Effective mass along ∇x from the ground state's density, in a hexagonal lattice with plane group p3m1

In the infinite continuum, H = −∇² + (∇²√ρ)/√ρ has ground state √ρ, where

ρ = 1 − 0.15 C₁ + 0.2 C₂
C₁ = sin x − sin y − sin(x − y)
C₂ = cos 2x + cos 2y + cos(2x − 2y)

The coordinates are the phases of the reciprocal basis vectors, in which ∇² = ∂x² + ∂x∂y + ∂y². For small k along ∇x the lowest band is φ|k|². Bound φ = m/m*, which is also a mean-field condensate's superfluid fraction at this density.

Bounds are rounded outwards (lower ones down, upper ones up). Percentages come from the printed numbers.

For periodic u, the state √ρ exp(iκ(x + u)) has energy κ²J, where J = ⟨ρ|∇(x + u)|²⟩ is a mean over the cell. The best u is exact to order κ², so φ = min J. Subdividing the cell proves 0.31 ≤ ρ ≤ 1.64, so φ ≥ 0.31. By Cauchy–Schwarz, any conserved current also gives a lower bound. A uniform one gives φ ≥ 1/⟨1/ρ⟩ ≥ 0.89. At fixed x, ρ averages to 1 − 0.15 sin x + 0.2 cos 2x, so the best u(x) gives the harmonic mean of that, φ ≤ 0.964.

Any u has a residual r = ∇·ρ∇(x + u), and correcting it would lower J by exactly ⟨r (−∇·ρ∇)⁻¹ r⟩. Replacing ρ there by its extremes puts the minimum between J − R/0.31 and J − R/1.64, where R = ⟨r (−∇²)⁻¹ r⟩. These 17 waves are needed, with −∇²f = tf:

wave | t | mean square
f₁ = cos x | 1 | 1/2
f₂ = cos y + cos(x − y) | 1 | 1
f₃ = sin 2x | 4 | 1/2
f₄ = sin 2y + sin(2x − 2y) | 4 | 1
f₅ = sin x | 1 | 1/2
f₆ = sin y + sin(x − y) | 1 | 1
f₇ = cos(2x − y) + cos(x + y) | 3 | 1
f₈ = sin(2x − y) + sin(x + y) | 3 | 1
f₉ = cos(x − 2y) | 3 | 1/2
f₁₀ = cos(3x − y) + cos(2x + y) | 7 | 1
f₁₁ = cos(3x − 2y) + cos(x + 2y) | 7 | 1
f₁₂ = cos(2x − 3y) + cos(x − 3y) | 7 | 1
f₁₃ = cos 3x | 9 | 1/2
f₁₄ = cos 3y + cos(3x − 3y) | 9 | 1
f₁₅ = sin(4x − 2y) + sin(2x + 2y) | 12 | 1
f₁₆ = sin 4x | 16 | 1/2
f₁₇ = sin 4y + sin(4x − 4y) | 16 | 1

∇x·∇C₁ = f₁ − 0.5 f₂ and ∇x·∇C₂ = −2 f₃ − f₄. So u = 0 has r = −0.15 f₁ + 0.075 f₂ − 0.4 f₃ − 0.2 f₄ and R = 0.15²×(1/2)/1 + 0.075²×1/1 + 0.4²×(1/2)/4 + 0.2²×1/4 ≈ 0.04688, giving 0.848 ≤ φ ≤ 0.972, which gains nothing from below. Next vary u in f₁, f₂, f₃ and f₄.

−∇·(C₁∇f₁) = f₃ + (1/4) f₆ − (3/4) f₈
−∇·(C₂∇f₁) = −(1/2) f₁ + f₁₁ + (3/2) f₁₃
−∇·(C₁∇f₂) = −f₄ − (1/2) f₅ + (1/4) f₆ + (3/4) f₈
−∇·(C₂∇f₂) = −(1/2) f₂ + f₁₀ + f₁₂ + (3/2) f₁₄
−∇·(C₁∇f₃) = f₁ − (3/2) f₇ + (5/2) f₁₀ − 3 f₁₃
−∇·(C₂∇f₃) = f₄ + 3 f₁₅ + 4 f₁₆
−∇·(C₁∇f₄) = −f₂ + (3/2) f₇ + 3 f₉ − (5/2) f₁₁ − (5/2) f₁₂ + 3 f₁₄
−∇·(C₂∇f₄) = 2 f₃ − f₄ + 3 f₁₅ + 4 f₁₇

With coefficients c₁, c₂, c₃ and c₄, J = 1 + 0.15 c₁ − 0.15 c₂ + 0.4 c₃ + 0.4 c₄ + 0.45 c₁² − 0.15 c₁c₃ + 0.9 c₂² + 0.3 c₂c₄ + 2 c₃² + 0.4 c₃c₄ + 3.8 c₄². Near its minimum, u = −0.18 f₁ + 0.09 f₂ − 0.1 f₃ − 0.05 f₄ has J ≈ 0.94882 and
r = −0.003 f₁ + 0.0015 f₂ − 0.007 f₃ − 0.0035 f₄ − 0.00675 f₅ − 0.003375 f₆ + 0.01125 f₇ + 0.030375 f₈ − 0.0225 f₉ − 0.0555 f₁₀ + 0.05475 f₁₁ + 0.00075 f₁₂ + 0.099 f₁₃ − 0.0495 f₁₄ + 0.09 f₁₅ + 0.08 f₁₆ + 0.04 f₁₇.
Then R ≈ 0.00314 (its largest parts being 21% from f₁₅, 17% from f₁₃ and 14% from f₁₀), so 0.9386 ≤ φ ≤ 0.9470. The best u has the symmetry of ∇x·∇ρ, and all such waves up to a cutoff give:

symmetrized waves in u | J ≤ | φ ≥ | φ ≤ | width/(1 − φ) | time
11 with t ≤ 4 | 0.9484 | 0.9386 | 0.9465 | 14% | 0.8 ms
30 with t ≤ 13 | 0.9454 | 0.9439 | 0.9451 | 2.2% | 0.7 ms
69 with t ≤ 36 | 0.944831 | 0.944782 | 0.944822 | 0.072% | 5 ms
155 with t ≤ 79 | 0.94481288 | 0.94481261 | 0.94481283 | 0.00040% | 2 ms

So 1.05841069 ≤ m*/m ≤ 1.05841094. Second order in ρ − 1 gives 1 − 0.04688, which is provably too high, by about 15% of 1 − φ.

Changing the modulation gives:

ρ | second order | certified φ
1 − 0.075 C₁ + 0.1 C₂ | 0.9883 | [0.9875, 0.9876]
1 + 0.075 C₁ − 0.1 C₂ | 0.9883 | [0.9885, 0.9886]
1 + 0.2 C₂ | 0.9700 | [0.9706, 0.9707]
1 − 0.15 C₁ | 0.9831 | [0.9827, 0.9828]